A one-dimensional cluster A₄B₂ with contact forces

The real line holds four bosons A of mass 5 and two bosons B of mass 1. H = Σpᵢ²/2mᵢ + Σgᵢⱼδ(xᵢ − xⱼ) over 15 pairs (ħ = 1), where g(AA) = −1, g(AB) = −2 and g(BB) = 1. Is A₄B₂ stable, and where is the bottom E of its spectrum?

Decimal bounds, including those on the margin of stability, are rounded outwards (lower ones down, upper ones up). Percentages come from the printed bounds.

A pair of reduced mass μ has the cusp exp(−κ|x|), with κ = −μg: κ(AA) = 1 × 5/2 = 5/2, κ(AB) = 2 × 5/6 = 5/3 and κ(BB) = −1 × 1/2 = −1/2. So A₂ is bound at −½ × 5/2 × 1 = −5/4 and AB is bound at −½ × 5/3 × 2 = −5/3.

Hall–Post: the internal kinetic energy is the sum of the pairs' relative ones with weights (mᵢ + mⱼ)/22, and each weight divides that pair's energy. Dropping the BB repulsion leaves E ≥ −6 × (5/4)/(5/11) − 8 × (5/3)/(3/11) = −1177/18 ≥ −65.3889.

Barta: E is at least the least Hψ/ψ of any positive ψ. The product ψ of the 15 cusps cancels every δ, and decays in each gap at the rate a = Σκ of the pairs spanning it. With vᵢ = −∂ᵢ ln ψ/mᵢ, the nine orderings up to reflection have
ordering | a | v | Hψ/ψ = −Σ½mv² | probability, rounded to sum to 1
AAAABB | 65/6, 50/3, 35/2, 40/3, 37/6 | −13/6, −7/6, −1/6, 5/6, 43/6, 37/6 | −2219/36 | 0.1385
AAABAB | 65/6, 50/3, 35/2, 41/3, 37/6 | −13/6, −7/6, −1/6, 23/6, 3/2, 37/6 | −1699/36 | 0.1351
AAABBA | 65/6, 50/3, 35/2, 41/3, 65/6 | −13/6, −7/6, −1/6, 23/6, 17/6, 13/6 | −1379/36 | 0.0769
AABAAB | 65/6, 50/3, 97/6, 41/3, 37/6 | −13/6, −7/6, 1/2, 1/2, 3/2, 37/6 | −1459/36 | 0.1463
AABABA | 65/6, 50/3, 97/6, 41/3, 65/6 | −13/6, −7/6, 1/2, 1/2, 17/6, 13/6 | −1139/36 | 0.0832
AABBAA | 65/6, 50/3, 97/6, 50/3, 65/6 | −13/6, −7/6, 1/2, −1/2, 7/6, 13/6 | −1099/36 | 0.0341
ABAAAB | 65/6, 41/3, 97/6, 41/3, 37/6 | −13/6, −17/6, −1/2, 1/2, 3/2, 37/6 | −1499/36 | 0.1784
ABAABA | 65/6, 41/3, 97/6, 41/3, 65/6 | −13/6, −17/6, −1/2, 1/2, 17/6, 13/6 | −131/4 | 0.0508
BAAAAB | 37/6, 41/3, 97/6, 41/3, 37/6 | −37/6, −3/2, −1/2, 1/2, 3/2, 37/6 | −1819/36 | 0.1567
The least value, in AAAABB, proves E ≥ −2219/36 ≥ −61.6389. The probabilities go as 1/Πa, halved for AABBAA, ABAABA and BAAAAB with no separate mirror image, and averaging with their unrounded values gives E ≤ −44.4701.

The v need not be a gradient. Squaring ∂ᵢ + mᵢvᵢ proves E ≥ −max Σ½mv² whenever the separation speeds of two neighbours, before and after their exchange, add up to at least −2g: 2 for AA, 4 for AB and −2 for BB. The optimum rounds to this, with v reversed and negated in mirror images.
ordering | v | Σ½mv²
AAAABB | −2.05, −1.05, −0.05, 0.95, 5.96, 4.96 | 45.5866
AAABAB | −2.22, −1.22, −0.22, 2.99, 1.98, 5.51 | 45.6141
AAABBA | −2.31, −1.31, −0.31, 3.32, 2.32, 2.79 | 45.5334
AABAAB | −2.41, −1.41, 0.05, 0.84, 1.84, 5.64 | 45.62455
AABABA | −2.52, −1.52, 0.29, 0.66, 2.59, 2.79 | 45.59735
AABBAA | −2.57, −1.57, 0.5, −0.5, 1.57, 2.57 | 45.599
ABAAAB | −2.61, −2.86, −0.32, 0.68, 1.68, 5.65 | 45.5493
ABAABA | −2.72, −2.69, −0.5, 0.5, 2.69, 2.72 | 45.4781
BAAAAB | −5.75, −1.5, −0.5, 0.5, 1.5, 5.75 | 45.5625
In AAAABB, for instance, AA has 2 × 1 = 2, AB has 5.01 − 1.01 = 4 with AAABAB and BB has 2 × (−1) = −2. Hence E ≥ −45.62455.

For an upper bound, let the rate in a gap depend freely on the two groups that it separates: a = 11.8 for A–A₃B₂, 5.6 for B–A₄B, 17.6 for A₂–A₂B₂, 14.4 for AB–A₃B, 11.8 for B₂–A₄, 17.6 for A₃–AB₂ and 17.3 for A₂B–A₂B.
ordering | probability, rounded to sum to 1 | v | Σ½mv² | contacts Σga
AAAABB | 0.1685 | −2.36, −1.16, 0, 1.16, 6.2, 5.6 | 55.55 | −11.8 − 17.6 − 17.6 − 23.6 + 5.6 = −65
AAABAB | 0.1381 | −2.36, −1.16, 0, 3.2, 1.76, 5.6 | 45.83 | −11.8 − 17.6 − 35.2 − 28.8 − 11.2 = −104.6
AAABBA | 0.0655 | −2.36, −1.16, 0, 3.2, 2.6, 2.36 | 39.71 | −11.8 − 17.6 − 35.2 + 14.4 − 23.6 = −73.8
AABAAB | 0.1405 | −2.36, −1.16, 0.3, 0.58, 1.76, 5.6 | 41.60 | −11.8 − 35.2 − 34.6 − 14.4 − 11.2 = −107.2
AABABA | 0.0667 | −2.36, −1.16, 0.3, 0.58, 2.6, 2.36 | 35.48 | −11.8 − 35.2 − 34.6 − 28.8 − 23.6 = −134
AABBAA | 0.0273 | −2.36, −1.16, 0.3, −0.3, 1.16, 2.36 | 34.67 | −11.8 − 35.2 + 17.3 − 35.2 − 11.8 = −76.7
ABAAAB | 0.1717 | −2.36, −2.6, −0.58, 0.58, 1.76, 5.6 | 42.41 | −23.6 − 28.8 − 17.3 − 14.4 − 11.2 = −95.3
ABAABA | 0.0408 | −2.36, −2.6, −0.58, 0.58, 2.6, 2.36 | 36.29 | −23.6 − 28.8 − 17.3 − 28.8 − 23.6 = −122.1
BAAAAB | 0.1809 | −5.6, −1.76, −0.58, 0.58, 1.76, 5.6 | 48.53 | −11.2 − 14.4 − 17.3 − 14.4 − 11.2 = −68.5
The unrounded entries give E ≤ −45.0662, and sums of 3, 8 and 24 such functions, which lack in–out correlation between identical particles, give −45.0889, −45.1447 and −45.1782 (1.1 s).

Against E ≤ −45.1782, relative gaps are 45% for Hall–Post, 36% for Barta and 0.89% for the unrounded v, whose bound is −45.5792 (10 ms). Dropping the BB repulsion lowers that to −48.091. Uncertified, the optimum's multipliers (and the trial state) give probability 0.187 (0.178) to BAAAAB, 0.200 (0.177) to AAAABB and 0.165 (0.172) to ABAAAB, the trial state's three likeliest orderings, while ⟨δ⟩ is 5.45 (5.55) for AA, 3.80 (3.71) for AB and 2.36 (2.35) for BB.

The same bound on the fragments gives thresholds of at least −29.8595 for B + A₄B, at least −24.3858 for A + A₃B₂, at least −17.0589 for AB + A₃B, at least −12.8128 for A₂B + A₂B, −25/2 for B₂ + A₄, at least −11.7290 for A₂ + A₂B₂ and at least −7.7071 for A₃ + AB₂. So A₄B₂ is stable, by at least 15.3187, or about 34% of |E|.